Extended Bose–Hubbard model on the three-leg ladder at filling 1/2

Each site of the infinite three-leg ladder (A sites on the middle leg, B sites on the outer two) holds any number of bosons, n = b†b. An A site (1/3 of all) has 2 middle bonds and 2 rung bonds, and a B site has 2 outer bonds and 1 rung bond.
H = −Σ_middle K_ij − ½ Σ_outer K_ij − Σ_rung K_ij + 4 Σ_middle n_i n_j + 2 Σ_outer n_i n_j + 4 Σ_rung n_i n_j + Σ u_i, with K_ij = b_i†b_j + h.c. and u = 4n(n − 1).
Bound e, the lowest energy per site at mean density ⟨n⟩ = 1/2.

Bounds and percentage ranges are rounded outwards (lower ends down, upper ends up). Gaps and other percentages come from the printed numbers.

Anderson's bound writes H as a sum of overlapping cluster Hamiltonians h, each at least its lowest level. Single bonds need no chemical potential here. Each h conserves N = Σ n, so small N can be diagonalized (levels at or near the minimum are rounded down, to certified floors). For the tail of large N, h is bounded by a sum of one-site floors, since ±K_ij ≤ n_i + n_j, and n_i n_j ≥ 0.
A middle bond has h = −K₁₂ + 4n₁n₂ + ¼(u₁ + u₂). On |1, 1⟩, |2, 0⟩ (symmetrized) it is [4, −2; −2, 2]. For N = 0…2 the lowest levels are 0, −1.0001, 0.764. For whole n the floor is n² − 2n ≥ n − 2 on each end, so h ≥ N − 4, which is at least −1 from N = 3 on.
An outer bond has h = −½K₁₂ + 2n₁n₂ + ¼(u₁ + u₂). On |1, 1⟩, |2, 0⟩ (symmetrized) it is [2, −1; −1, 2]. For N = 0…2 the lowest levels are 0, −0.5001, 1. For whole n the floor is n² − 1.5n ≥ n − 1.5 on each end, so h ≥ N − 3, which is at least 0 from N = 3 on.
A rung bond, from A to B, has h = −K₁₂ + 4n₁n₂ + ¼u₁ + ½u₂. On |0, 2⟩, |1, 1⟩, |2, 0⟩ it is [4, −√2, 0; −√2, 4, −√2; 0, −√2, 2]. For N = 0…2 the lowest levels are 0, −1.0001, 1.097. For whole n the floor is n² − 2n ≥ n − 2 on A and 2n² − 3n ≥ n − 2 on B, so h ≥ N − 4, which is at least −1 from N = 3 on.
So e ≥ 1/3 × (−1.0001) + 2/3 × (−0.5001) + 2/3 × (−1.0001) ≥ −1.334.

For the star of bonds around an A site, let h be 0.75u − 2.29n at the centre, plus the mean of 0.18u − 0.67n − K + 4n n_centre over its 2 middle neighbours, plus the mean of 0.58u − 1.96n − 1.46K + 5.76n n_centre over its 2 rung neighbours. For N = 0…5 the lowest levels are 0, −3.004, −3.0068, −2.93, −3.004, −2.653, and none is below −2.156 from there to N = 14. For whole n the floor is 3n² − 7.75n ≥ 2.1n − 7.7 on the centre, 0.36n² − 1.195n ≥ 2.1n − 7.475 on each of 2 tips and 1.16n² − 2.87n ≥ 2.1n − 5.3 on each of 2 tips, so h ≥ 2.1N − 33.25, which is at least −1.75 from N = 15 on.
For the star of bonds around a B site, let h be 0.4u − 1.34n at the centre, plus the mean of 0.31u − 1.08n − 0.5K + 2n n_centre over its 2 outer neighbours, plus 0.035u − 0.22n − 0.27K + 1.12n n_centre for its rung neighbour. For N = 0…4 the lowest levels are 0, −1.5231, −1.521, −1.518, −1.403, and none is below −1.049 from there to N = 11. For whole n the floor is 1.6n² − 3.71n ≥ 1.05n − 3.16 on the centre, 0.62n² − 1.41n ≥ 1.05n − 2.44 on each of 2 tips and 0.14n² − 0.63n ≥ 1.05n − 5.04 on one tip, so h ≥ 1.05N − 13.08, which is at least −0.48 from N = 12 on.
The stars add up to H with u replaced by u − 3.4n, so e ≥ 1.7 + 1/3 × (−3.0068) + 2/3 × (−1.5231) ≥ −0.318.

Trial states bound e from above. The best Gutzwiller product of one-site states that was found has a cell of 6 sites. On-site energy 0, neighbours' interaction 0 and hopping 0 give, allowing 0.001 for rounding errors, e ≤ 0.001. Products of clusters of 2 sites, holding 1/4 of the outer bonds and 1/2 of the rung bonds, give −0.061. Matrix-product states of bond dimension 2, 4, 8 and 12 give −0.133, −0.165, −0.188 and −0.190.

In the table, a cluster's bonds first have equal weights within a class, each with its share of its ends. Then each u, n, K_ij and n_i n_j gets its own weight. The chemical potential is optimized for every entry. Sectors up to the listed N (lower for a row's smaller clusters) are certified one by one, on symmetric states, which hold the lowest level by Perron–Frobenius. A double star is a bond and every bond that touches it. 'With all neighbours' adds every adjacent site, and all bonds among them. An asterisk means that the tail's floor is reached, so a higher N could do better. Gaps from the reweighted bounds to −0.190 are relative to T = 0.455, the size of the hopping energy in the matrix-product state.
clusters | sites | N ≤ | states in the largest sector | e ≥ (equal) | e ≥ (reweighted) | gap | seconds
bonds | 2, 2, 2 | 24 | 25 | −1.334 | −1.334 | 251% | 0.4
4-rings | 4 | 6 | 44 | −0.575 | −0.575 | 85% | 0.1
stars | 5, 4 | 15 | 1200 | −0.433 | −0.316 | 28% | 2
two 4-rings on one bond | 6, 6 | 18 | 17017 | −0.419 | −0.353 | 36% | 13
sections 2 sites long | 6 | 11 | 1120 | −0.433 | −0.433 | 53% | 0.4
double stars | 8, 6, 7 | 17 | 58773 | −0.380* | −0.296* | 23% | 34
bonds with all neighbours | 8, 6, 7 | 17 | 88605 | −0.369* | −0.287* | 21% | 86
sections 3 sites long | 9 | 16 | 185823 | −0.311* | −0.282* | 20% | 100

For the sections 3 sites long, leaving the weights of n, of u or of the bonds unoptimized gives −0.291, −0.286 or −0.305. With all weights free, also making equivalent sites agree on every P(n) up to n = 4 adds nothing visible. Thus −0.282 ≤ e ≤ −0.190, and the Gutzwiller bound is too high by 41% to 63% of T.

With the hopping scaled by s, using reweighted stars:
s | e ≥ | Gutzwiller e ≤ | its largest |⟨b⟩|
1/4 | −0.019 | 0.001 | 0
1/2 | −0.075 | 0.001 | 0
3/4 | −0.172 | 0.001 | 0
5/4 | −0.543 | −0.014 | 0.61
3/2 | −0.834 (limited by the tail) | −0.172 | 0.71
2 | −1.454 | −0.736 | 0.67
As e is concave in s, the true hopping energy at s = 1 is at least (−1.454 + 0.19)/1 = −1.264 and at most (−0.19 + 0.075)/0.5 = −0.23.